Kambe's coupling scheme for a Heisenberg magnet on a graph of seven sites and ten bonds

Site i has spin sᵢ and spin vector Sᵢ (ħ = 1). Find the lowest eigenvalue E₀, and the fields h at which the magnetization jumps when −hΣᵢ Sᵢᶻ is added, for
  (a) H = S₁·S₆ + S₁·S₇ + S₂·S₆ + S₂·S₇ + S₃·S₆ + S₃·S₇ + S₄·S₆ + S₄·S₇ + S₅·S₆ + S₅·S₇, with all spins 1/2
  (b) H = S₁·S₆ + S₁·S₇ + S₂·S₆ + S₂·S₇ + S₃·S₆ + S₃·S₇ + S₄·S₆ + S₄·S₇ + S₅·S₆ + S₅·S₇, with all spins 1
  (c) H = S₁·S₆ + S₁·S₇ + S₂·S₆ + S₂·S₇ + S₃·S₆ + S₃·S₇ + S₄·S₆ + S₄·S₇ + S₅·S₆ + S₅·S₇, with spin 1 on sites 1, 2, 3, 4 and 5; 1/2 on sites 6 and 7
  (d) H = S₁·S₆ + S₁·S₇ + S₂·S₆ + S₂·S₇ + S₃·S₆ + S₃·S₇ + S₄·S₆ + S₄·S₇ + S₅·S₆ + S₅·S₇, with spin 1 on sites 1, 2, 3, 4 and 5; 3/2 on sites 6 and 7

(a) Let A = S₁ + S₂, B = A + S₃, C = S₄ + S₅, D = B + C, F = S₆ + S₇, S = D + F. Then
  H = D·F = −(1/2)D² − (1/2)F² + (1/2)S².
These squares commute, a group of spin p has the square p(p + 1), and only the triangle rule ties their spins. For each spin of each group, keep the least sum of the terms within it, with the spins of its two parts that reach it:
  For A, spin 0 gives 0; 1 gives 0
  For B, spin 1/2 from (0, 1/2) gives 0; 3/2 from (1, 1/2) gives 0
  For C, spin 0 gives 0; 1 gives 0
  For D, spin 1/2 from (1/2, 0) gives −3/8; 3/2 from (1/2, 1) gives −15/8; 5/2 from (3/2, 1) gives −35/8
  For F, spin 0 gives 0; 1 gives −1
  For S, spin 1/2 from (3/2, 1) gives −15/8 − 1 + 3/8 = −5/2; 3/2 from (5/2, 1) gives −35/8 − 1 + 15/8 = −7/2; 5/2 from (5/2, 1) gives −35/8 − 1 + 35/8 = −1; 7/2 from (5/2, 1) gives −35/8 − 1 + 63/8 = 5/2

So E₀ = −7/2, at total spin 3/2. Minimizing each square separately would give −5, 43% too low. The slopes of the lower convex hull of the last line are the fields: the magnetization jumps to 5/2 at h = 5/2 and to 7/2 at h = 7/2.

(b) With the same groups,
  H = D·F = −(1/2)D² − (1/2)F² + (1/2)S².
The least partial sums are
  For A, spin 0 gives 0; 1 gives 0; 2 gives 0
  For B, spin 0 from (1, 1) gives 0; 1 from (0, 1) gives 0; 2 from (1, 1) gives 0; 3 from (2, 1) gives 0
  For C, spin 0 gives 0; 1 gives 0; 2 gives 0
  For D, spin 0 from (0, 0) gives 0; 1 from (0, 1) gives −1; 2 from (0, 2) gives −3; 3 from (1, 2) gives −6; 4 from (2, 2) gives −10; 5 from (3, 2) gives −15
  For F, spin 0 gives 0; 1 gives −1; 2 gives −3
  For S, spin 0 from (2, 2) gives −3 − 3 = −6; 1 from (3, 2) gives −6 − 3 + 1 = −8; 2 from (4, 2) gives −10 − 3 + 3 = −10; 3 from (5, 2) gives −15 − 3 + 6 = −12; 4 from (5, 2) gives −15 − 3 + 10 = −8; 5 from (5, 2) gives −15 − 3 + 15 = −3; 6 from (5, 2) gives −15 − 3 + 21 = 3; 7 from (5, 2) gives −15 − 3 + 28 = 10

So E₀ = −12, at total spin 3. Minimizing each square separately would give −18, 50% too low. The magnetization jumps to 4 at h = 4, to 5 at h = 5, to 6 at h = 6 and to 7 at h = 7.

(c) With the same groups,
  H = D·F = −(1/2)D² − (1/2)F² + (1/2)S².
The least partial sums are
  For A, spin 0 gives 0; 1 gives 0; 2 gives 0
  For B, spin 0 from (1, 1) gives 0; 1 from (0, 1) gives 0; 2 from (1, 1) gives 0; 3 from (2, 1) gives 0
  For C, spin 0 gives 0; 1 gives 0; 2 gives 0
  For D, spin 0 from (0, 0) gives 0; 1 from (0, 1) gives −1; 2 from (0, 2) gives −3; 3 from (1, 2) gives −6; 4 from (2, 2) gives −10; 5 from (3, 2) gives −15
  For F, spin 0 gives 0; 1 gives −1
  For S, spin 0 from (1, 1) gives −1 − 1 = −2; 1 from (2, 1) gives −3 − 1 + 1 = −3; 2 from (3, 1) gives −6 − 1 + 3 = −4; 3 from (4, 1) gives −10 − 1 + 6 = −5; 4 from (5, 1) gives −15 − 1 + 10 = −6; 5 from (5, 1) gives −15 − 1 + 15 = −1; 6 from (5, 1) gives −15 − 1 + 21 = 5

So E₀ = −6, at total spin 4. Minimizing each square separately would give −16, 167% too low. The magnetization jumps to 5 at h = 5 and to 6 at h = 6.

(d) With the same groups,
  H = D·F = −(1/2)D² − (1/2)F² + (1/2)S².
The least partial sums are
  For A, spin 0 gives 0; 1 gives 0; 2 gives 0
  For B, spin 0 from (1, 1) gives 0; 1 from (0, 1) gives 0; 2 from (1, 1) gives 0; 3 from (2, 1) gives 0
  For C, spin 0 gives 0; 1 gives 0; 2 gives 0
  For D, spin 0 from (0, 0) gives 0; 1 from (0, 1) gives −1; 2 from (0, 2) gives −3; 3 from (1, 2) gives −6; 4 from (2, 2) gives −10; 5 from (3, 2) gives −15
  For F, spin 0 gives 0; 1 gives −1; 2 gives −3; 3 gives −6
  For S, spin 0 from (3, 3) gives −6 − 6 = −12; 1 from (4, 3) gives −10 − 6 + 1 = −15; 2 from (5, 3) gives −15 − 6 + 3 = −18; 3 from (5, 3) gives −15 − 6 + 6 = −15; 4 from (5, 3) gives −15 − 6 + 10 = −11; 5 from (5, 3) gives −15 − 6 + 15 = −6; 6 from (5, 3) gives −15 − 6 + 21 = 0; 7 from (5, 3) gives −15 − 6 + 28 = 7; 8 from (5, 3) gives −15 − 6 + 36 = 15

So E₀ = −18, at total spin 2. Minimizing each square separately would give −21, 17% too low. The magnetization jumps to 3 at h = 3, to 4 at h = 4, to 5 at h = 5, to 6 at h = 6, to 7 at h = 7 and to 8 at h = 8.